Is there a gap in a qubit chain with the moves 0011 ↔ 1010 and 0100 ↔ 1000?

Each site of an infinite chain has the states |0⟩, |1⟩, and H = Σhᵢ, where hᵢ acts on 4 consecutive sites as P₁ + P₂ + 2P₃, with orthogonal projectors on
P₁: |0011⟩ − 2|1010⟩
P₂: 2|0100⟩ − 3|1000⟩
P₃: the span of |1100⟩, |1111⟩
Bound Δ, the infimum of the positive spectrum over all finite defects and domain walls between zero-energy states.

All bounds are rounded outwards (lower ones down, upper ones up). The percentage width comes from the printed bounds, as does the percentage after “at least”, which is rounded down.

The moves conserve the count N(1). Up to period 3, the repeating patterns on which no term acts are 0 and 011.

Upper bounds. H maps a finite defect in such patterns only to other shapes and positions of it, and any positive level among these is at least Δ (z is the Bloch phase per step, tried at ±1). A search of hundreds of defects for low levels gave these examples:
- …000 111 110110… and …000 10101 110110… form a closed class, which stays in place. On it 5H = [[21,−2], [−2,4]]. Here the lowest level is (25 − √305)/10 ≤ 0.7536.
- …000 10 101101… and …000 11 110110… form a closed class, which stays in place. On it 5H = [[4,−2], [−2,11]]. Here the lowest level is (15 − √65)/10 ≤ 0.6938.
- …000 1 000… only hops, in steps of 1. On it 13H = 13 − 6z − 6z⁻¹. At z = 1 this is 1/13.
- …000 1101101 110110… reaches more than 1000 shapes. Keeping 3, 10, 40, 200, 1000 of them, always adding the narrowest neighbour (widths up to 9, 10, 10, 11, 13), and minimizing ⟨H²⟩/⟨H⟩, which ignores zero modes, gives Δ ≤ 0.310, 0.0621, 0.0607, 0.0501, 0.0461.

On 5 sites, h₁+h₂ splits the strings on which it acts into connected classes:
00011 01010 (and 3 more with this spectrum): [[1,−2], [−2,4]]/5, eigenvalues 0, 1
00100 01000 10000: [[4,−6,0], [−6,13,−6], [0,−6,9]]/13, eigenvalues 0, 7/13, 19/13
00110 10100 11000: [[13,−26,0], [−26,72,−30], [0,−30,175]]/65, characteristic polynomial 65x³ − 260x² + 219x − 8, eigenvalues 0.0383, 1.14, 2.82
01100 (and 4 more with this spectrum): 2
11111: 4

On 7 sites, h₁+h₂+h₃+h₄ has these lowest classes:
the 11 strings connected to 0000110: eigenvalues 0.0386, 0.118, 0.624, 1.14, …
0001101 0101001 0110001 (and 1 more with this spectrum): [[13,−26,0], [−26,72,−30], [0,−30,175]]/65, characteristic polynomial 65x³ − 260x² + 219x − 8, eigenvalues 0.0383, 1.14, 2.82
the 9 strings connected to 0001110: eigenvalues 0.00412, 0.111, 0.374, 0.708, …
0011011 1001110 1010011 1011010 1100011 1101010: [[13,0,−26,0,0,0], [0,13,0,0,0,−26], [−26,0,85,−26,−30,0], [0,0,−26,52,0,0], [0,0,−30,0,188,−26], [0,−26,0,0,−26,104]]/65, eigenvalues 0.0366, 0.0904, 0.631, 1.44, …
0011100 0100110 0110100 0111000 1000110 1010100 1011000: [[143,0,0,0,0,−26,0], [0,33,−26,0,−30,0,0], [0,−26,72,−30,0,0,0], [0,0,−30,175,0,0,0], [0,−30,0,0,58,−26,0], [−26,0,0,0,−26,124,−30], [0,0,0,0,0,−30,175]]/65, eigenvalues 0.0559, 0.847, 1.27, 1.68, …
0011101 0100111 0110101 1000111 1010101: [[13,0,0,0,−26], [0,33,−26,−30,0], [0,−26,52,0,0], [0,−30,0,58,−26], [−26,0,0,−26,104]]/65, characteristic polynomial x(1625x⁴ − 6500x³ + 8385x² − 3770x + 324), eigenvalues 0, 0.111, 0.777, 1.22, 1.89

Lower bounds. Let εₘ be the least nonzero level of m consecutive terms with open ends. Terms more than 3 apart commute, so their products are ≥ 0, and ‖h‖ ≤ 2. Squaring the block and adding its translates, as Knabe did, then gives Δ ≥ (mεₘ − 3² × 2)/(m − 3), which no length below makes positive. More flexibly, a semidefinite program makes Σᵢⱼhᵢhⱼ/(m − |i − j|) − γΣhᵢ/m + Y⊗1 − 1⊗Y ≥ 0 on the block, where Y acts on the excited states of m − 1 terms, within each class of strings that they connect. Over all translates Y cancels and only distant products are missing, so H² ≥ γH and Δ ≥ γ.
m | largest matrix | εₘ ≥ | in the class of | unknowns in Y | γ | seconds
4 | 11 | 0.00411 | 0001110 | 69 | fails (≈ −0.75) | 0.1
5 | 22 | 0.00394 | 00001110 | 273 | fails (≈ −0.24) | 0.4
6 | 38 | 0.00389 | 000001110 | 1009 | 0.0390 | 2
7 | 76 | 0.00386 | 0000001110 | 3718 | 0.0448 | 16
8 | 136 | 0.00384 | 00000001110 | – | not run | 0.4
9 | 262 | 0.00384 | 000000001110 | – | not run | 0.7

What mattered at m = 6. Each version of that inequality is limited by a worst block state (uncertified), whose products at distance 0, 1, … add up to about the best γ, in units of its energy. With Y = 0 it has 9, 17, 38, ≈0, 36, ≈0% of its energy on successive terms, whereas Y forces equal shares.
version | % of its energy in the leading parts of h | products by distance | γ
Y = 0 | P₁: 74, P₃: 18, P₂: 8 | 1.176, −0.243, −0.895, −0.547, 0.034, ≈0 | none
no products beyond distance 3 | P₁: 91, P₃: 5, P₂: 4 | 1.052, 0.007, −0.978, −0.196 | none
full | P₁: 52, P₂: 36, P₃: 12 | 1.1171, −0.7260, −0.2491, −0.1307, 0.0162, 0.0116 | 0.0390

So 0.0448 ≤ Δ ≤ 0.0461, a width of 2.8% of the upper bound. The level ε₉ ≤ 0.00385, with ≈0, ≈0, ≈0, 1, <1, 38, 56, ≈0, 5% of its energy on successive terms, lies at least 91% below Δ: the ends put it inside the bulk gap.